Raising a lower bound a few operators at a time: 3 electrons in 4 orbitals of the radical [CH2]=[Ga]

The radical CH₂Ga (SMILES [CH2]=[Ga]). Bond lengths in Å: C–Ga 2.04. We keep 3 electrons in 4 localized ROHF/def2-SVP orbitals of the doublet, and freeze the other 36. Filled in the mean field: 1 = σ(C–Ga). Half filled: 2 = p(C). Empty: 3 = p(Ga), 4 = σ*(C–Ga).

Let a_p and b_p remove an up and a down electron from orbital p, and E_pq = a_p†a_q + b_p†b_q. Then H = Σ h_pq E_pq + ½ Σ (pq|rs) (E_pq E_rs − δ_qr E_ps) is defined by these rounded integrals, with h_pq = h_qp and (pq|rs) = (qp|rs) = (rs|pq). Any others are set to zero. That can drop small repulsion integrals, apart from their mean field, which we add to h. With that and the rounding, this H is only a model of the active space. Energies are in millihartree.
h11 = −1544, h22 = −1218, h33 = −683, h44 = −741, h12 = −22, h13 = 21, h14 = −210, h23 = 89, h24 = 33, h34 = 14
(11|11) = 584, (11|22) = 450, (11|33) = 283, (11|44) = 421, (22|22) = 498, (22|33) = 245, (22|44) = 341, (33|33) = 309, (33|44) = 283, (44|44) = 362
(12|12) = 53, (13|13) = 9, (14|14) = 92, (23|23) = 32, (24|24) = 20, (34|34) = 20
(11|13) = −9, (11|14) = 112, (11|23) = −47, (11|24) = −13, (11|34) = −9, (22|12) = 22, (22|13) = −19, (22|14) = 103, (22|23) = −78, (22|24) = −27, (33|12) = −6, (33|13) = 3, (33|14) = −13, (33|23) = 14, (33|24) = 8, (33|34) = −2, (44|12) = −13, (44|13) = −3, (44|14) = 51, (44|23) = −19, (44|24) = −5
(12|13) = −5, (12|14) = 7, (12|23) = −14, (12|24) = 11, (12|34) = −18, (13|14) = −10, (13|23) = 6, (13|24) = −5, (13|34) = −7, (14|23) = −39, (14|24) = −18, (23|24) = 11, (23|34) = 2

E₀ is the lowest energy of this finite-basis H for N↑ = 2 up and N↓ = 1 down electrons. Write u_p = a_p†a_p and d_p = b_p†b_p for the occupations. ⟨H⟩ is linear in the moments, the expectation values of normal-ordered products, which make up the reduced density matrices (RDMs). As H is real, we can take the state to be real, so that a product and its adjoint have the same moment. Minimizing ⟨H⟩ over all values of the moments that meet a chosen set of necessary conditions is a semidefinite program, and gives a lower bound (the variational 2-RDM method, or bootstrap).

The N-representability conditions that we impose are:
- Sum rules: ⟨(N↑ − 2)X⟩ = ⟨(N↓ − 1)X⟩ = 0, where X is 1, a_p†a_q or b_p†b_q.
- Box bounds: a product of occupations has a moment between 0 and 1, and any other moment is within ±0.5.
- ⟨A†A⟩ ≥ 0 for each single operator A that is a product of one or two creators or annihilators.
- The square O†O has ⟨O†O⟩ ≥ 0 for every real combination O of the operators in a chosen basis, so that their moment matrix ⟨A†B⟩ is positive semidefinite. It has a block for each way of changing N↑ and N↓: a†a (with b†b and 1), a†b, b†a, aa, ba, bb, a†a†, a†b†, b†b†, a, b, a† and b†. Complete blocks give the P (pair), Q (hole pair) and G (particle–hole) conditions.

This H is small enough to diagonalize, so we do that first. To make a trial state, we take the main kets of the exact lowest state, and optimize and round their amplitudes. This trial state, which we don't normalize, gives an upper bound. In its kets, pq creates the singlet pair a_p†b_q† + a_q†b_p†, pp creates a_p†b_p†, and a lone p creates a_p†.
ψ = 500|11 2⟩ − 38|44 2⟩ + 18|14 3⟩ + 16|11 3⟩ − 11|23 1⟩ + 11|24 1⟩ − 10|44 1⟩ + 6|12 3⟩ + 6|33 1⟩ − 5|22 3⟩ + 5|44 3⟩ − 4|33 2⟩ − 4|34 1⟩ − 3|23 4⟩ + 3|34 2⟩
Its energy is U ≈ −2886.772, and its correlation energy, counted from its first ket, is 11.8. The orbitals hold 1.98, 1.00, 0.01 and 0.02 electrons, each rounded separately. By the gap we mean U minus the lower bound, and by a gain or loss a rise or fall of the lower bound. We also solve with complete blocks beforehand, and use that bound and E₀ to judge our progress and decide when to stop.

We start with these operators in the basis:
Complete blocks: a†a†, a†b†, b†b†
The bound is then −3252.

At each step we look for single operators or small groups that would rule out the current minimizer, and shortlist them, mainly by cheap estimates that use ψ. We try each candidate by solving again, and keep the one that raises the bound most per operator. Those that we show or work through are picked afterwards: the winner, and a sample that favours large gains and violations. Choices are made before rounding, and ties or very near ties are broken arbitrarily. Gains, losses and computed bounds follow from the rounded gaps, so a very small gain or loss shows as zero. Moments, matrix entries, weights and other diagnostics are each rounded from unrounded values, so they can disagree in the last digits, or show as zero when small. Numbers are computed in floating point unless they are called proved. Proved bounds are rounded outwards, and the windows between them come from the printed numbers, as do percentages. By the minimizer we mean the optimal moments, taken near their analytic centre if they aren't unique.

The dual solution is a certificate: it writes ⟨H⟩ as the bound plus nonnegative terms, such as weighted squares. A term's slack is its value in ψ, so the slacks add up to the gap and show where the bound, or ψ, falls short. In a tight certificate, an operator's square can therefore have a large weight only if the operator nearly annihilates ψ. A certificate's split into squares isn't unique, so squares that we quote in different places can come from different splits.

Step 1. The gap is 365. We try 22 candidates, and show 6.
Slack in each block or other part of the certificate, leaving out any that rounds to zero: box bounds 30, a†a† 14, a†b† 241, b†b† 80.
Terms with most slack, taking at most one from each block: the square of a3†b3† + 0.75 a2†b3† + 0.69 a3†b2† − 0.21 a4†b1† + … with weight 59 has 87; the square of b1†b3† + 0.94 b3†b4† + 0.64 b2†b4† − 0.42 b2†b3† + … with weight 36 has 52.
The off-diagonal moments that lower the minimizer's energy most, relative to ψ, are ⟨u2b2†b3⟩ = 0.5 (0.00 in ψ; coefficient −156 in ⟨H⟩, counting every term with this moment), ⟨d2a2†a3⟩ = 0.42 (0.00 in ψ; coefficient −156 in ⟨H⟩), ⟨d2a1†a4⟩ = −0.30 (0.00 in ψ; coefficient 206 in ⟨H⟩) and ⟨d2b1†b4⟩ = −0.29 (0.00 in ψ; coefficient 184 in ⟨H⟩).
Gains from some candidates: b1†b4 and d3 → 24; a3†b2 and a3†b3 → 23; a3†b2, a3†b3, a3†b4 and a4†b4 → 55; a3†b2, a3†b3 and a4†b4 → 40; b2b1 and b3b1 → 22; b3b1 and b4b3 → 27.
A larger group can help where its members can't. So when progress is slow, we may also add many of a block's operators at once, and repeatedly drop those that the certificate needs least. Of the groups along the way that are small enough for one step (never over 14) and keep over 15% of the gain that the pruning starts with, we take the one that gains most per operator. Blocks that are hardly violated or lack fewer than four operators are left out. A dash means that the operators added gain too little to be worth pruning, or that pruning left no such group.
block | lowest eigenvalue if complete | missing operators | gain from all | group left by pruning | its gain | per operator
a†a | −2.7 | 33 | 364 | 1, a1†a4, u2, a2†a3, a3†a2, b1†b4, d2, b2†b3, b3†b2 | 158 | 18
a†b | −1.5 | 16 | 267 | a1†b1, a1†b3, a1†b4, a2†b2, a2†b3, a2†b4, a3†b1, a3†b2, a3†b3, a3†b4, a4†b1, a4†b2, a4†b3, a4†b4 | 260 | 19
b†a | −1.1 | 16 | 69 | b3†a2, b3†a3, b3†a4, b4†a3, b4†a4 | 32 | 6.4
ba | −1.1 | 16 | 306 | b1a1, b2a1, b3a1, b4a1, b1a2, b2a2, b3a2, b1a3, b2a3, b3a3, b4a3, b1a4, b3a4, b4a4 | 272 | 19
bb | −0.50 | 6 | 96 | b2b1, b3b1, b3b2, b4b2, b4b3 | 91 | 18
b | −0.39 | 4 | 28 | – | – | –
We keep b1a1, b2a1, b3a1, b4a1, b1a2, b2a2, b3a2, b1a3, b2a3, b3a3, b4a3, b1a4, b3a4 and b4a4.

If a square averages to −v at the minimizer, forcing it up to zero should raise the bound by about kv²/2, where k is its stiffness. A new operator often gains more than that, since it allows other squares too. One extra solve gives the stiffness of every square: 1/k = gᵀ(∇²Φ)⁻¹g, where g is the gradient of that average with respect to the independent moments, and Φ = −μ Σ log det is the interior-point solver's barrier, summed over the blocks and scalar inequalities, at the central path's point with μ = gap/200.

Step 2. The gap is 92.6. We try 23 candidates, and show 8.
Off the diagonal, the energy is lowered most by ⟨d2b1†b4⟩ = −0.27 (0.00 in ψ; coefficient 184 in ⟨H⟩), ⟨b1†b2†b4b3⟩ = −0.24 (0.00 in ψ; coefficient 68 in ⟨H⟩), ⟨a1†b3†b2a4⟩ = 0.19 (0.00 in ψ; coefficient −78 in ⟨H⟩) and ⟨a1†b1†b4a4⟩ = −0.14 (−0.07 in ψ; coefficient 184 in ⟨H⟩).
The minimizer has ⟨d2b1†b4⟩ = −0.27 (0.00 in ψ; coefficient 184 in ⟨H⟩), ⟨d2⟩ = 0.09, ⟨d1d2⟩ = 0 and ⟨d2d4⟩ = 0. For O = b1†b2 − b4†b2,
⟨O†O⟩ = [⟨d2⟩ − ⟨d1d2⟩] + [⟨d2⟩ − ⟨d2d4⟩] + 2⟨d2b1†b4⟩ = 0.09 + 0.09 − 0.54 = −0.36, against 0.004 in ψ.
Adding b1†b2 and b4†b2 would give the enlarged matrix the lowest eigenvalue −0.18, whose eigenvector's square has stiffness 1500, which suggests a gain of 24. They gain 15.0.
Other candidates:
add | lowest eigenvector of the enlarged matrix | eigenvalue −v | eigenvector's square in ψ | k | kv²/2 | gain
b1†b4, d2 | 0.7 b1†b4 + 0.7 d2 | −0.22 | 0.006 | 2300 | 56 | 24.3
a1†b2, a4†b3 | 0.8 a1†b2 + 0.7 a4†b3 | −0.15 | <0.001 | 840 | 9.5 | 7.9
b4a2 | 0.7 b4a2 + 0.5 b4a4 + 0.4 b2a3 − 0.2 b2a2 + … | −0.20 | 0.004 | 310 | 6.2 | 10.7
b2a4 | 0.7 b2a4 − 0.3 b4a3 − 0.3 b1a3 − 0.3 b3a1 + … | −0.35 | 0.006 | 200 | 12 | 23.1
b2b1, b4b2 | 0.7 b2b1 − 0.7 b4b2 | −0.27 | 0 | 1600 | 58 | 31.5
b3b1, b4b3 | 0.7 b3b1 + 0.7 b4b3 | −0.27 | 0 | 1600 | 58 | 31.5
b4b1, b3b2 | 0.7 b4b1 − 0.7 b3b2 | −0.33 | 0 | 330 | 18 | 6.2
We keep b2a4, which takes a pair from p(C) and σ*(C–Ga). To see why b2a4 and b1a2 go together, note that b2a4|24 1⟩ = −b1a2|11 2⟩. These kets have amplitudes 11 and 500 in ψ, so they cancel in b2a4 + 0.022 b1a2. Its square averages to 0.000039 in ψ, against 0.00051 for b2a4 alone. The new certificate has b2a4 in the square of b2a4 − 0.22 b3a1 + 0.15 b4a4 − 0.13 b2a2 + …, with weight 165, and its cross terms with b2a4 supply −71 of the coefficient −78 of ⟨a1†b3†b2a4⟩ in ⟨H⟩.

Step 3. The gap is 69.5. We try 22 candidates, and show 9.
Terms with most slack: the square of b1†b2† + 0.66 b1†b3† + 0.44 b3†b4† − 0.12 b2†b4† + … with weight 113 has 25; the square of a2†b4† − 0.28 a3†b1† − 0.17 a1†b3† + 0.17 a3†b4† + … with weight 123 has 7.
(a) The minimizer has ⟨b1†b4†b3b2⟩ = 0.33 (0.00 in ψ; coefficient −26 in ⟨H⟩), ⟨d2⟩ = 0.11, ⟨d4⟩ = 0.03, ⟨d1d2⟩ = 0 and ⟨d3d4⟩ = 0. For O = b3†b4 − 0.9 b1†b2,
⟨O†O⟩ = [⟨d4⟩ − ⟨d3d4⟩] + 0.81[⟨d2⟩ − ⟨d1d2⟩] − 1.8⟨b1†b4†b3b2⟩ = 0.03 + 0.09 − 0.59 = −0.47, against 0.010 in ψ.
Adding b1†b2 and b3†b4 would give eigenvalue −0.27 and stiffness 350, so we expect 13. They gain 4.7.
(b) The minimizer has ⟨d3b1†b4⟩ = 0.27 (0.00 in ψ; coefficient −12 in ⟨H⟩), ⟨d3⟩ = 0.05 and ⟨d1d4⟩ = 0. For O = b1†b4 − 0.9 d3,
⟨O†O⟩ = [⟨d4⟩ − ⟨d1d4⟩] + 0.81⟨d3⟩ − 1.8⟨d3b1†b4⟩ = 0.03 + 0.04 − 0.49 = −0.42, against 0.009 in ψ.
Adding b1†b4 and d3 would give eigenvalue −0.23 and stiffness 2000, so we expect 53. They gain 25.3.
(c) The minimizer has ⟨a2†b4†b2a4⟩ = −0.13 (0.00 in ψ; coefficient 40 in ⟨H⟩), ⟨u2d4⟩ = 0 and ⟨u4d2⟩ = 0.00. For O = b4a2 + b2a4,
⟨O†O⟩ = ⟨u2d4⟩ + ⟨u4d2⟩ + 2⟨a2†b4†b2a4⟩ = 0.00 + 0.00 − 0.26 = −0.26, against 0.008 in ψ.
Adding b4a2 would give eigenvalue −0.19 and stiffness 430, so we expect 7.8. It gains 10.8.
Gains from other candidates: b1†b3 and b2†b4 → 5.1; b1†b4, d2 and d3 → 26.4; a2†b2, a3†b4 and a4†b4 → 4.1; b2b1 and b4b2 → 30.2; b3b1 and b4b3 → 30.2; b4b1 and b3b2 → 6.0.
We keep b2b1 and b4b2.

Step 4. The gap is 39.3. We try 22 candidates, and show 9.
Slack by part: box bounds 0.1, single operators 0.3, ba 6.4, a†a† 3.9, a†b† 7.9, b†b† 20.7.
Terms with most slack: the square of b1†b3† + 0.81 b1†b4† + 0.58 b1†b2† + 0.44 b2†b4† + … with weight 36 has 11; the square of a2†b4† − 0.26 a3†b1† − 0.15 a1†b3† + 0.15 a3†b4† + … with weight 130 has 6; the square of b4a4 + 0.18 b4a1 + 0.17 b1a1 + 0.14 b1a4 + … with weight 375 has 2.9.
(a) The minimizer has ⟨a2†b4†b2a4⟩ = −0.14 (0.00 in ψ; coefficient 40 in ⟨H⟩), ⟨u2d4⟩ = 0 and ⟨u4d2⟩ = 0.00. For O = b4a2 + b2a4,
⟨O†O⟩ = ⟨u2d4⟩ + ⟨u4d2⟩ + 2⟨a2†b4†b2a4⟩ = 0.00 + 0.00 − 0.28 = −0.28, against 0.008 in ψ.
Adding b4a2 would give eigenvalue −0.17 and stiffness 450, so we expect 6.5. It gains 8.1.
(b) The minimizer has ⟨b1†b2†b4b3⟩ = −0.19 (0.00 in ψ; coefficient 68 in ⟨H⟩), ⟨d1d2⟩ = 0 and ⟨d3d4⟩ = 0. For O = b2b1 + b4b3,
⟨O†O⟩ = ⟨d1d2⟩ + ⟨d3d4⟩ + 2⟨b1†b2†b4b3⟩ = 0.00 + 0.00 − 0.38 = −0.38, against 0 in ψ.
Adding b4b3 would give eigenvalue −0.20 and stiffness 1100, so we expect 22. It gains 11.4.
(c) The minimizer has ⟨d2b3†b4⟩ = −0.060 (0.00 in ψ; coefficient −22 in ⟨H⟩), ⟨d2d3⟩ = 0 and ⟨d2d4⟩ = 0. For O = b3b2 + b4b2,
⟨O†O⟩ = ⟨d2d3⟩ + ⟨d2d4⟩ + 2⟨d2b3†b4⟩ = 0.000 + 0.000 − 0.120 = −0.120, against 0 in ψ.
Adding b3b2 would give eigenvalue −0.069 and stiffness 420, so we expect 1.0. It gains 1.9.
Gains from other candidates: b1†b2 and b3†b4 → 2.1; b1†b2 and b4†b3 → 7.3; b1†b3 and b4†b2 → 8.5; b2†b4 and b3†b1 → 1.4; a2†b2, a3†b4 and a4†b4 → 4.4; b3b1 → 9.4.
We keep b4b3, which takes a pair from p(Ga) and σ*(C–Ga). The new certificate has b4b3 in the square of b4b3 + 0.13 b4b2 + 0.1 b2b1, with weight 328, and its cross terms with b4b3 supply 66 of the coefficient 68 of ⟨b1†b2†b4b3⟩ in ⟨H⟩.

Step 5. The gap is 27.92. We try 22 candidates, and show 10.
Slack by part: box bounds 0.2, single operators 0.6, ba 5.2, a†a† 3.8, a†b† 7.5, b†b† 10.6.
(a) The minimizer has ⟨b1†b3†b4b2⟩ = −0.25 (0.00 in ψ; coefficient 42 in ⟨H⟩), ⟨d3⟩ = 0.01, ⟨d4⟩ = 0.02, ⟨d1d4⟩ = 0 and ⟨d2d3⟩ = 0. For O = b1†b4 − b2†b3,
⟨O†O⟩ = [⟨d4⟩ − ⟨d1d4⟩] + [⟨d3⟩ − ⟨d2d3⟩] + 2⟨b1†b3†b4b2⟩ = 0.02 + 0.01 − 0.50 = −0.47, against 0.010 in ψ.
Adding b1†b4 and b2†b3 would give eigenvalue −0.24 and stiffness 900, so we expect 26. They gain 7.35.
(b) The minimizer has ⟨d2⟩ = 0.05, ⟨d1d2⟩ = 0 and ⟨d3d4⟩ = 0. For O = b4†b3 + 0.9 b1†b2,
⟨O†O⟩ = [⟨d3⟩ − ⟨d3d4⟩] + 0.81[⟨d2⟩ − ⟨d1d2⟩] + 1.8⟨b1†b3†b4b2⟩ = 0.01 + 0.04 − 0.45 = −0.40, against 0.002 in ψ.
Adding b1†b2 and b4†b3 would give eigenvalue −0.22 and stiffness 1600, so we expect 39, except that a gain can't exceed the gap. They gain 7.24.
(c) The minimizer has ⟨b1†b4†b3b2⟩ = 0.20 (0.00 in ψ; coefficient −26 in ⟨H⟩). For O = b1†b2 + 0.8 b4†b3 − 0.7 b3†b4,
⟨O†O⟩ = [⟨d2⟩ − ⟨d1d2⟩] + 0.64[⟨d3⟩ − ⟨d3d4⟩] + 0.49[⟨d4⟩ − ⟨d3d4⟩] + 1.6⟨b1†b3†b4b2⟩ − 1.4⟨b1†b4†b3b2⟩ = 0.05 + 0.01 + 0.01 − 0.40 − 0.28 = −0.61, against 0.007 in ψ.
Adding b1†b2, b3†b4 and b4†b3 would give eigenvalue −0.29 and stiffness 580, so we expect 24. They gain 8.51.
Gains from other candidates: b1†b3 and b2†b4 → 2.95; b2†b1 and b3†b4 → 2.89; a2†b2 and a3†b4 → 1.39; a2†b2, a3†b4 and a4†b4 → 5.21; a2†b2 and a4†b4 → 3.54; b4a2 → 8.27; b3b1 → 7.64.
We keep b4a2, which takes a pair from p(C) and σ*(C–Ga). Since b4a2 takes an electron from the nearly empty σ*(C–Ga), it nearly annihilates ψ, and its square averages to only 0.0062 there. The new certificate has b4a2 in the square of b4a2 + 0.49 b4a3 − 0.44 b1a3 + 0.2 b2a4 + …, with weight 97, and its cross terms with b4a2 supply 39 of the coefficient 40 of ⟨a2†b4†b2a4⟩ in ⟨H⟩.

Step 6. The gap is 19.65. We try 22 candidates, and show 10.
Slack by part: single operators 0.4, ba 5.5, a†a† 3.6, a†b† 2.1, b†b† 8.1.
Terms with most slack: the square of b1†b3† + 0.65 b1†b4† + 0.24 b2†b4† − 0.14 b2†b3† + … with weight 81 has 7; the square of b4a3 + 0.96 b1a3 − 0.38 b1a4 − 0.29 b2a4 + … with weight 66 has 2.5.
(a) The minimizer has ⟨b1†b3†b4b2⟩ = −0.18 (0.00 in ψ; coefficient 42 in ⟨H⟩), ⟨d1d3⟩ = 0 and ⟨d2d4⟩ = 0. For O = b3b1 + b4b2,
⟨O†O⟩ = ⟨d1d3⟩ + ⟨d2d4⟩ + 2⟨b1†b3†b4b2⟩ = 0.00 + 0.00 − 0.36 = −0.36, against 0 in ψ.
Adding b3b1 would give eigenvalue −0.18 and stiffness 740, so we expect 12. It gains 5.09.
(b) The minimizer has ⟨d2⟩ = 0.02, ⟨d3⟩ = 0.00, ⟨d1d2⟩ = 0 and ⟨d3d4⟩ = 0. For O = b1†b2 + b4†b3,
⟨O†O⟩ = [⟨d2⟩ − ⟨d1d2⟩] + [⟨d3⟩ − ⟨d3d4⟩] + 2⟨b1†b3†b4b2⟩ = 0.02 + 0.00 − 0.36 = −0.34, against 0.003 in ψ.
Adding b1†b2 and b4†b3 would give eigenvalue −0.17 and stiffness 1100, so we expect 16. They gain 4.91.
Gains from other candidates: b1†b2 and d3 → 0.43; b1†b2 and b3†b4 → 1.47; b1†b3 and b2†b3 → 0.53; b1†b4 and b2†b3 → 4.87; b2†b3 and b4†b3 → 0.67; b2†b4 and d3 → 0.43; b3†b2 and b4†b1 → 0.61; a1†b1, a2†b1 and a2†b2 → 0.34.
We keep b3b1, which takes a pair from σ(C–Ga) and p(Ga).

Step 7. The gap is 14.56. We try 23 candidates.
Terms with most slack: the square of b1†b4† + 0.32 b1†b3† − 0.12 b2†b3† − 0.09 b1†b2† + … with weight 119 has 3.1; the square of b1a3 + 0.69 b4a3 − 0.48 b1a4 − 0.46 b4a2 + … with weight 72 has 2.2.
Off the diagonal, the energy is lowered most by ⟨a1†b1†b4a4⟩ = −0.12 (−0.07 in ψ; coefficient 184 in ⟨H⟩), ⟨a1†a2†a4a3⟩ = −0.13 (−0.04 in ψ; coefficient 68 in ⟨H⟩), ⟨d1a2†a3⟩ = 0.10 (0.03 in ψ; coefficient −94 in ⟨H⟩) and ⟨a2†b1†b4a3⟩ = 0.11 (0.04 in ψ; coefficient −78 in ⟨H⟩).
As a check, we then solve for each operator not yet in block bb, with these gains: b4b1 → 3.31; b3b2 → 3.31.
The best of these is also the best of our candidates. We keep b4b1, which takes a pair from σ(C–Ga) and σ*(C–Ga). The new certificate has b4b1 in the square of b4b1 − 0.13 b2b1 + 0.06 b3b1 + 0.03 b4b2 + …, with weight 566.

Step 8. The gap is 11.25. We try 22 candidates, and show 8.
(a) The minimizer has ⟨b1†b4†b3b2⟩ = 0.07 (0.00 in ψ; coefficient −26 in ⟨H⟩). For A = b4†b3 and B = b2†b1,
⟨A†A⟩ = ⟨d3⟩ − ⟨d3d4⟩ = 0.0010
⟨A†B⟩ = ⟨b1†b4†b3b2⟩ = 0.075, ⟨B†B⟩ = ⟨d1⟩ − ⟨d1d2⟩ = 0.98
So O = A − 0.1B has ⟨O†O⟩ = −0.0042, against 0.011 in ψ.
Adding b2†b1 and b4†b3 would give eigenvalue −0.0047 and stiffness 21000, so we expect 0.23. They gain 0.34.
(b) The minimizer has ⟨b1†b4†b3b2⟩ = 0.07 (0.00 in ψ; coefficient −26 in ⟨H⟩), ⟨d1d4⟩ = 0 and ⟨d2d3⟩ = 0. For O = b4b1 − b3b2,
⟨O†O⟩ = ⟨d1d4⟩ + ⟨d2d3⟩ − 2⟨b1†b4†b3b2⟩ = 0.000 + 0.000 − 0.140 = −0.140, against 0 in ψ.
Adding b3b2 would give eigenvalue −0.075 and stiffness 560, so we expect 1.6. It gains 1.43.
(c) The minimizer has ⟨b1†b4†b3b2⟩ = 0.075 (0.00 in ψ; coefficient −26 in ⟨H⟩), ⟨d2⟩ = 0.01, ⟨d4⟩ = 0.01, ⟨d1d2⟩ = 0 and ⟨d3d4⟩ = 0. For O = b1†b2 − b3†b4,
⟨O†O⟩ = [⟨d2⟩ − ⟨d1d2⟩] + [⟨d4⟩ − ⟨d3d4⟩] − 2⟨b1†b4†b3b2⟩ = 0.010 + 0.010 − 0.150 = −0.130, against 0.010 in ψ.
Adding b1†b2 and b3†b4 would give eigenvalue −0.065 and stiffness 670, so we expect 1.4. They gain 1.28.
Gains from other candidates: a1†a2 and b1†b2 → 0.06; b1†b3 and b2†b4 → 1.32; a1†b1, a2†b2 and a3†b1 → 0.08; a1†b4, a2†b2 and a4†b1 → 0.09; a3†b2, a3†b3 and a4†b4 → 0.47.
We keep b3b2, which takes a pair from p(C) and p(Ga).

Step 9. The gap is 9.82. We try 23 candidates, and show 10.
Slack by part: single operators 0.5, ba 3.6, a†a† 3.4, a†b† 2.3.
Terms with most slack: the square of a1†a2† + 0.34 a1†a3† − 0.15 a2†a4† + 0.11 a3†a4† + … with weight 243 has 1.9; the square of b4a2 − 0.89 b1a3 + 0.76 b1a4 + 0.6 b4a1 + … with weight 78 has 1.5; the square of a2†b1† + 0.16 a1†b2† − 0.11 a3†b4† + 0.08 a4†b1† + … with weight 306 has 1.5.
(a) The minimizer has ⟨a1†b1†b4a4⟩ = −0.11 (−0.07 in ψ; coefficient 184 in ⟨H⟩) and ⟨a1†b2†b4a2⟩ = 0.0000 (−0.0019 in ψ; coefficient 22 in ⟨H⟩). For A = a1†b4, B = a2†b2, C = a4†b1 and D = a3†b1,
⟨A†A⟩ = ⟨d4⟩ − ⟨u1d4⟩ = 0.0129
⟨A†B⟩ = −⟨a1†b2†b4a2⟩ = 0.0000, ⟨B†B⟩ = ⟨d2⟩ − ⟨u2d2⟩ = 0.0024
⟨A†C⟩ = −⟨a1†b1†b4a4⟩ = 0.112, ⟨B†C⟩ = −⟨a2†b1†b2a4⟩ = 0.024, ⟨C†C⟩ = ⟨d1⟩ − ⟨u4d1⟩ = 0.98
⟨A†D⟩ = −⟨a1†b1†b4a3⟩ = −0.014, ⟨B†D⟩ = −⟨a2†b1†b2a3⟩ = −0.040, ⟨C†D⟩ = −⟨d1a3†a4⟩ = 0.00, ⟨D†D⟩ = ⟨d1⟩ − ⟨u3d1⟩ = 0.97
So O = A + B − 0.1C + 0.05D has ⟨O†O⟩ = −0.0051, against 0.00033 in ψ.
Adding a1†b4, a2†b2, a3†b1 and a4†b1 would give eigenvalue −0.0034 and stiffness 18000, so we expect 0.10. They gain 0.29.
(b) The minimizer has ⟨a1†a2†a4a3⟩ = −0.121 (−0.04 in ψ; coefficient 68 in ⟨H⟩), ⟨a1†b1†b4a4⟩ = −0.112 (−0.07 in ψ; coefficient 184 in ⟨H⟩), ⟨u2⟩ = 0.98, ⟨u4⟩ = 0.015, ⟨d1⟩ = 0.98, ⟨u1u4⟩ = 0.000, ⟨u2u3⟩ = 0.00, ⟨d1d4⟩ = 0 and ⟨a2†b4†b1a3⟩ = 0.00. For O = a1†a4 − 0.1 a3†a2 + 0.1 b4†b1,
⟨O†O⟩ = [⟨u4⟩ − ⟨u1u4⟩] + 0.01[⟨u2⟩ − ⟨u2u3⟩] + 0.01[⟨d1⟩ − ⟨d1d4⟩] + 0.2⟨a1†a2†a4a3⟩ + 0.2⟨a1†b1†b4a4⟩ − 0.02⟨a2†b4†b1a3⟩ = 0.0150 + 0.0098 + 0.0098 − 0.0242 − 0.0224 + 0.0000 = −0.0120, against 0.0052 in ψ.
Adding a1†a4, a3†a2 and b4†b1 would give eigenvalue −0.012 and stiffness 51000, so we expect 3.7. They gain 3.35.
Gains from other candidates: a1†a4, a3†a2, b1†b4 and b4†b1 → 4.89; a4†a2, a4†a3 and b4†b2 → 0.06; a4†a2, a4†a3, b4†b2 and d4 → 0.09; a1†b4, a2†b2 and a4†b1 → 0.12; a3†b2 and a3†b4 → 0.12; a3†b2 and a4†b4 → 0.23; a3†b3 and a4†b4 → 0.03; a3†b4 and a4†b4 → 0.06.
We keep a1†a4, a3†a2, b1†b4 and b4†b1.

Step 10. The gap is 4.93. We try 34 candidates, and show 8.
Slack by part: single operators 0.31, a†a 1.46, ba 1.35, a†a† 0.50, a†b† 1.31.
(a) The minimizer has ⟨a1†b1†b4a4⟩ = −0.095 (−0.075 in ψ; coefficient 184 in ⟨H⟩) and ⟨u2b1†b4⟩ = −0.047 (−0.022 in ψ; coefficient 206 in ⟨H⟩). For A = b1†b4, B = a2†a3, C = a4†a1 and D = u2,
⟨A†A⟩ = ⟨d4⟩ − ⟨d1d4⟩ = 0.0105
⟨A†B⟩ = ⟨a2†b4†b1a3⟩ = −0.0028, ⟨B†B⟩ = ⟨u3⟩ − ⟨u2u3⟩ = 0.014
⟨A†C⟩ = ⟨a1†b1†b4a4⟩ = −0.095, ⟨B†C⟩ = −⟨a1†a2†a4a3⟩ = 0.051, ⟨C†C⟩ = ⟨u1⟩ − ⟨u1u4⟩ = 0.99
⟨A†D⟩ = ⟨u2b1†b4⟩ = −0.047, ⟨B†D⟩ = ⟨a2†a3⟩ = 0.054, ⟨C†D⟩ = ⟨u2a1†a4⟩ = −0.03, ⟨D†D⟩ = ⟨u2⟩ = 0.99
So O = A − 0.4B + 0.1C + 0.07D has ⟨O†O⟩ = −0.0034, against 0.0046 in ψ.
Adding u2, a2†a3 and a4†a1 would give eigenvalue −0.017 and stiffness 6600, so we expect 1.0. They gain 2.97, and separately they gain 0.48, 0.12 and 1.57.
(b) The minimizer has ⟨a2†b1†b4a3⟩ = 0.076 (0.043 in ψ; coefficient −78 in ⟨H⟩) and ⟨a1†b1†b4a4⟩ = −0.095 (−0.075 in ψ; coefficient 184 in ⟨H⟩). For A = b1†b4, B = a3†a2 and C = a4†a1,
⟨A†A⟩ = ⟨d4⟩ − ⟨d1d4⟩ = 0.0105
⟨A†B⟩ = ⟨a2†b1†b4a3⟩ = 0.076, ⟨B†B⟩ = ⟨u2⟩ − ⟨u2u3⟩ = 0.99
⟨A†C⟩ = ⟨a1†b1†b4a4⟩ = −0.095, ⟨B†C⟩ = −⟨a1†a3†a4a2⟩ = 0.01, ⟨C†C⟩ = ⟨u1⟩ − ⟨u1u4⟩ = 0.99
So O = A − 0.1B + 0.1C has ⟨O†O⟩ = −0.0041, against 0.0049 in ψ.
Adding a4†a1 would give eigenvalue −0.0054 and stiffness 91000, so we expect 1.3. It gains 1.57.
Gains from other candidates: a2†a3 → 0.12; d1 → 0.45; b1†b2 → 0.37; a1†b4 and a4†b4 → 0.44; a3†b2, a4†b1 and a4†b4 → 0.71; a4†b1 and a4†b4 → 0.38.
We keep a4†a1, which moves an electron from σ(C–Ga) to σ*(C–Ga). Note that b1†b4|44 2⟩ = a4†a1|11 2⟩. These kets have amplitudes −38 and 500 in ψ, so they cancel in b1†b4 + 0.076 a4†a1. Its square averages to 0.0030 in ψ, against 0.0086 for b1†b4 alone. The new certificate has a4†a1 in the square of a1†a4 + 0.99 b1†b4 − 0.11 a3†a2 + 0.08 a4†a1 + …, with weight 261, and its cross terms with a4†a1 supply 44 of the coefficient 184 of ⟨a1†b1†b4a4⟩ in ⟨H⟩.

Step 11. The gap is 3.36. We try 34 candidates, and show 10.
Slack by part: single operators 0.05, a†a 0.79, ba 1.14, a†a† 0.40, a†b† 0.98.
(a) The minimizer has ⟨u1b1†b4⟩ = −0.06 (−0.02 in ψ; coefficient 224 in ⟨H⟩) and ⟨a1†b1†b4a4⟩ = −0.084 (−0.075 in ψ; coefficient 184 in ⟨H⟩). For A = b1†b4, B = a4†a1 and C = u1,
⟨A†A⟩ = ⟨d4⟩ − ⟨d1d4⟩ = 0.01025
⟨A†B⟩ = ⟨a1†b1†b4a4⟩ = −0.0843, ⟨B†B⟩ = ⟨u1⟩ − ⟨u1u4⟩ = 0.988
⟨A†C⟩ = ⟨u1b1†b4⟩ = −0.0597, ⟨B†C⟩ = 0, ⟨C†C⟩ = ⟨u1⟩ = 0.99
So O = A + 0.09B + 0.06C has ⟨O†O⟩ = −0.00052, against 0.0043 in ψ.
Adding u1 would give eigenvalue −0.0053 and stiffness 28000, so we expect 0.39. It gains 0.65.
(b) The minimizer has ⟨u2b1†b4⟩ = −0.06 (−0.02 in ψ; coefficient 206 in ⟨H⟩) and ⟨a1†a2†a4a3⟩ = −0.064 (−0.035 in ψ; coefficient 68 in ⟨H⟩). For A = b1†b4, B = a2†a3, C = u2 and D = a4†a1,
⟨A†A⟩ = ⟨d4⟩ − ⟨d1d4⟩ = 0.0102
⟨A†B⟩ = ⟨a2†b4†b1a3⟩ = −0.0026, ⟨B†B⟩ = ⟨u3⟩ − ⟨u2u3⟩ = 0.0102
⟨A†C⟩ = ⟨u2b1†b4⟩ = −0.059, ⟨B†C⟩ = ⟨a2†a3⟩ = 0.045, ⟨C†C⟩ = ⟨u2⟩ = 0.99
⟨A†D⟩ = ⟨a1†b1†b4a4⟩ = −0.084, ⟨B†D⟩ = −⟨a1†a2†a4a3⟩ = 0.064, ⟨C†D⟩ = ⟨u2a1†a4⟩ = −0.04, ⟨D†D⟩ = ⟨u1⟩ − ⟨u1u4⟩ = 0.99
So O = A − 0.7B + 0.1C + 0.1D has ⟨O†O⟩ = −0.0060, against 0.0076 in ψ.
Adding u2 and a2†a3 would give eigenvalue −0.013 and stiffness 5800, so we expect 0.49. They gain 1.40, and separately they gain 0.65 and 0.13.
Gains from other candidates: the constant → 0.64; u2 → 0.65; u2, a2†a3 and b1†b2 → 1.65; u2, a2†a3 and b2†b1 → 1.51; a2†a3 → 0.13; d1 → 0.65; b1†b2 → 0.42; a3†b2, a4†b1 and a4†b4 → 0.46.
We keep u2 and a2†a3. The new certificate has u2 in the square of b1†b4 + 0.63 a1†a4 − 0.24 a2†a3 + 0.03 u2 + …, with weight 365.

Step 12. The gap is 1.961. We try 33 candidates, and show 9.
Slack by part: single operators 0.06, a†a 0.45, ba 0.61, a†a† 0.32, a†b† 0.52.
Terms with most slack: the square of b1†b4 + 0.65 a1†a4 − 0.23 a2†a3 + 0.09 a4†a1 + … with weight 369 has 0.44; the square of a2†b1† + 0.3 a1†b2† − 0.27 a3†b1† + 0.14 a4†b1† + … with weight 173 has 0.34; the square of b4a4 − 0.84 b1a4 + 0.39 b4a2 + 0.36 b1a3 + … with weight 131 has 0.29.
(a) The minimizer has ⟨u3d2⟩ = 0.0035 (0.0013 in ψ) and ⟨u3b2†b3⟩ = −0.0016 (−0.0005 in ψ; coefficient 28 in ⟨H⟩). For A = a3†b2, B = a3†b3 and C = a4†b2,
⟨A†A⟩ = ⟨d2⟩ − ⟨u3d2⟩ = 0
⟨A†B⟩ = ⟨b2†b3⟩ − ⟨u3b2†b3⟩ = 0.0010, ⟨B†B⟩ = ⟨d3⟩ − ⟨u3d3⟩ = 0.0006
⟨A†C⟩ = −⟨d2a3†a4⟩ = 0.0017, ⟨B†C⟩ = −⟨a3†b2†b3a4⟩ = −0.0007, ⟨C†C⟩ = ⟨d2⟩ − ⟨u4d2⟩ = 0.0023
So O = A − 0.6B − 0.6C has ⟨O†O⟩ = −0.0027, against 0.00021 in ψ.
Adding a3†b2, a3†b3 and a4†b2 would give eigenvalue −0.0015 and stiffness 88000, so we expect 0.10. They gain 0.150.
(b) The minimizer has ⟨a2†b1†b4a4⟩ = 0.043 (0.020 in ψ; coefficient −36 in ⟨H⟩). For A = b1†b4, B = a4†a1, C = a3†a2 and D = a4†a2,
⟨A†A⟩ = ⟨d4⟩ − ⟨d1d4⟩ = 0.00872
⟨A†B⟩ = ⟨a1†b1†b4a4⟩ = −0.0768, ⟨B†B⟩ = ⟨u1⟩ − ⟨u1u4⟩ = 0.990
⟨A†C⟩ = ⟨a2†b1†b4a3⟩ = 0.0376, ⟨B†C⟩ = −⟨a1†a3†a4a2⟩ = −0.005, ⟨C†C⟩ = ⟨u2⟩ − ⟨u2u3⟩ = 0.99
⟨A†D⟩ = ⟨a2†b1†b4a4⟩ = 0.0427, ⟨B†D⟩ = ⟨a1†a2⟩ − ⟨u4a1†a2⟩ = 0.000, ⟨C†D⟩ = −⟨u2a3†a4⟩ = 0.00, ⟨D†D⟩ = ⟨u2⟩ − ⟨u2u4⟩ = 0.98
So O = A + 0.08B − 0.04C − 0.04D has ⟨O†O⟩ = −0.00047, against 0.0012 in ψ.
Adding a4†a2 would give eigenvalue −0.0016 and stiffness 190000, so we expect 0.24. It gains 0.412.
Gains from other candidates: the constant → 0.174; a2†a1 → 0.058; a2†a4 → 0.233; a3†a1 → 0.080; u3 → 0.296; b1†b2 → 0.247; b2†b1 → 0.112.
We keep a4†a2, which moves an electron from p(C) to σ*(C–Ga).

With 30 operators added, the bound is −2888.321 and the gap is 1.549. We stop here to keep the program small.

To judge what completing one block would gain, we can add up kv²/2 over the negative eigenvectors that it would have at the last minimizer:
block | lowest eigenvalue | Σ kv²/2 | gain
a†a | −0.0081 | 1.0 | 1.438
a†b | −0.0049 | 0.37 | 0.662
b†a | 0.0001 | 0 | 0.000
aa | 0 | 0 | 0.000
Completing every block, which gives all of P, Q and G, would leave a gap of 0.098. Adding the T1 and T2 conditions as well, ⟨O†O + OO†⟩ ≥ 0 for every cubic O, would leave 0.069.

Call an orbital full if it holds over 1.5 electrons in ψ, empty if under 0.5, and otherwise half-full. This is what the bound loses when a whole class of operators is taken out of the basis, leaving aside the constant and any linear operators:
takes electrons from | puts them into | operators | loss
empty | full | 2 | 7.07
half-full | half-full | 1 | 1.354
empty | half-full | 1 | 0.653
half-full | empty | 2 | 3.80
full | empty | 2 | 5.37
full, full | – | 1 | 1.45
full, half-full | – | 3 | 20.13
empty, full | – | 6 | 77.6
half-full, half-full | – | 1 | 13.62
empty, half-full | – | 6 | 108.6
empty, empty | – | 5 | 151.2
– | full, half-full | 4 | 81.9
– | empty, full | 8 | 46.5
– | empty, half-full | 8 | 90.9
– | empty, empty | 6 | 1.363
– | full, full | 1 | 11.76
– | half-full, half-full | 1 | 10.84

A cheaper search takes the candidate with the highest score per operator at each step, without trying the others. Let −v be the lowest eigenvalue that the candidate's block would have at the minimizer, and s the average in ψ of that eigenvector's square. From the same start, each score picks up to 14 operators, and stops sooner if it finds no candidate that fits. These are its picks, and the gap after each:
By the violation v: a4†a3, b4†b2 and b4†b3 → 337; a3†a4 → 324; d4 → 302; u4 → 296.5; b3†b2 → 292.8; b1†b2 → 274.9; b3†b4 → 261.8; b1†b3 → 232.0; u3 → 223.9; d3 → 221.2; b1†b4 → 195.0; a1†a4 → 144.5.
By the relative violation v/(v + s): b2b1 and b3b1 → 343; b4b1 → 328; b3b2 → 315; b4b2 → 275.8; b4b3 → 268.5; b2a2 and b3a3 → 242.0; b2a4 → 236.8; b2a3 → 218.2; b3a4 → 216.8; b3a1 → 195.6; b3a2 → 167.4; b1a4 → 157.4.
By their product v²/(v + s): a4†a3, b4†b2 and b4†b3 → 337; a3†a4 → 324; d4 → 302; u4 → 296.5; b3†b2 → 292.8; b1†b2 → 274.9; b3†b4 → 261.8; b1†b3 → 232.0; u3 → 223.9; d3 → 221.2; b1†b4 → 195.0; a1†a4 → 144.5.
The search above, which also added many operators at once and pruned them, left 92.6 after 14 operators.

The sum-of-squares certificate for the conditions that we chose, rounded to rational numbers and verified in exact arithmetic, proves E₀ ≥ −2888.322. These are some of its main squares:
weight | operator | slack
389 | b1†b4 + 0.6 a1†a4 − 0.21 a2†a3 + 0.09 a4†a1 + … | 0.29
319 | b1a4 − 0.46 b4a1 − 0.09 b4a4 − 0.07 b1a3 + … | 0.12
271 | a1†b1† + 0.19 a2†b2† + 0.13 a1†b4† + 0.09 a4†b1† + … | 0.16
249 | b4a4 − 0.23 b4a1 + 0.09 b4a2 + 0.08 b1a1 + … | 0.02
157 | a2†b1† + 0.33 a1†b2† − 0.27 a3†b1† + 0.13 a2†b2† + … | 0.22
63 | a1†a4 + 0.25 a2†a3 + 0.07 b4†b1 − 0.06 a3†a2 + … | 0.06
Since b1†b4 takes an electron from the nearly empty σ*(C–Ga), it nearly annihilates ψ, and its square averages to only 0.0086 there.

With the trial state, we have proved −2888.322 ≤ E₀ ≤ −2886.772, a window of 1.550, or 13% of ψ's correlation energy. Our earlier diagonalization gave E₀ ≈ −2886.842, so the lower bound is off by 1.480 and the upper by 0.070.